A Delsarte–Yudin test of the harmonic frame {0, 1, 2, 4, 9} modulo 12 as a ground state of 1/r⁴ on ℂP⁴

N = 12 pure states of a system with 5 levels act as classical particles. Unit vectors x and y have the distance r = √(1 − |⟨x,y⟩|²). The energy E sums 1/r⁴ over all 66 pairs, and E₀ is its minimum. The candidate is the states with amplitudes ω^(ja)/√5, where ω = exp(2πi/12), a runs over 0, 1, 2, 4, 9, and j = 0, …, 11.

Bounds are rounded outwards (lower ones down, upper ones up). Unlike other decimals, differences from a bound (also as percentages) use its printed value.

Among the a, the differences 1, 2, …, 6 modulo 12 occur 2, 2, 2, 2, 2, 0 times. So |Σ ω^(ja)|² = 5, 1, 5, 1, 5, 1 for j = 1, …, 6, and dividing by 25 gives the squared overlaps.

With t = |⟨x,y⟩|², a pair has f(t) = 1/(1 − t)². The zonal polynomials of ℂP⁴ are P₁ = (5t − 1)/4, P₂ = (21t² − 12t + 1)/10, P₃ = (84t³ − 84t² + 21t − 1)/20, … Decimals are calculated from unrounded values, and then rounded.
t | partners n | f | P₁ | P₂ | P₃
1/25 | 5 | 625/576 | −1/5 | 173/3125 | −1129/78125
1/5 | 6 | 25/16 | 0 | −7/125 | 16/625
So E/N = ½ Σ n f = 8525/1152. The candidate's structure factors S_k = 1 + Σ n P_k are S₁ = 0, S₂ = 588/625, S₃ = 16896/15625, so it's a 1-design. Any configuration's S_k are sums of squares, and for h = Σ c_k P_k,
2E/N = 12c₀ − h(1) + Σ n (f − h) + Σ_(k≥1) c_k S_k.
A bound needs h ≤ f and c₁, c₂, … ≥ 0.

Interpolating f at its own 1/25, 1/25, 1/5, 1/5 gives Newton coefficients 625/576, 15625/6912, 15625/3456, 859375/110592, and h = 1.7849 + (134725/28672) P₁ + 4.8171 P₂ + 1.8502 P₃. It proves E₀/N ≥ 4.133, and misses the candidate by (c₂S₂ + c₃S₃)/2 ≈ 3.27.

With S₁ = 0 the 11 partners have the mean t = 7/55, so Jensen's inequality suggests a tangent there. At t = 7/55, f = 3025/2304 and f′ = 166375/55296, so the tangent is h = 21175/13824 + (33275/13824) P₁. The slack f − h = (3025/55296)(t − 7/55)²(79 − 55t)/(1 − t)² is nonnegative on [0, 1). Hence E₀/N ≥ (12c₀ − h(1))/2 = (12 × 21175/13824 − 3025/768)/2, and
7.221 ≤ E₀/N ≤ 7.401.

These bounds differ by 0.180, which is 5.0% of the 3.60 saved over random positions. Of the slack, 48.5% comes from t = 1/25 and 51.5% from t = 1/5. The candidate is not a ground state: numerical descent reaches a verified E/N ≤ 7.223, which is below the candidate's E/N by 0.177, or 98% of the gap. So 7.221 ≤ E₀/N ≤ 7.223.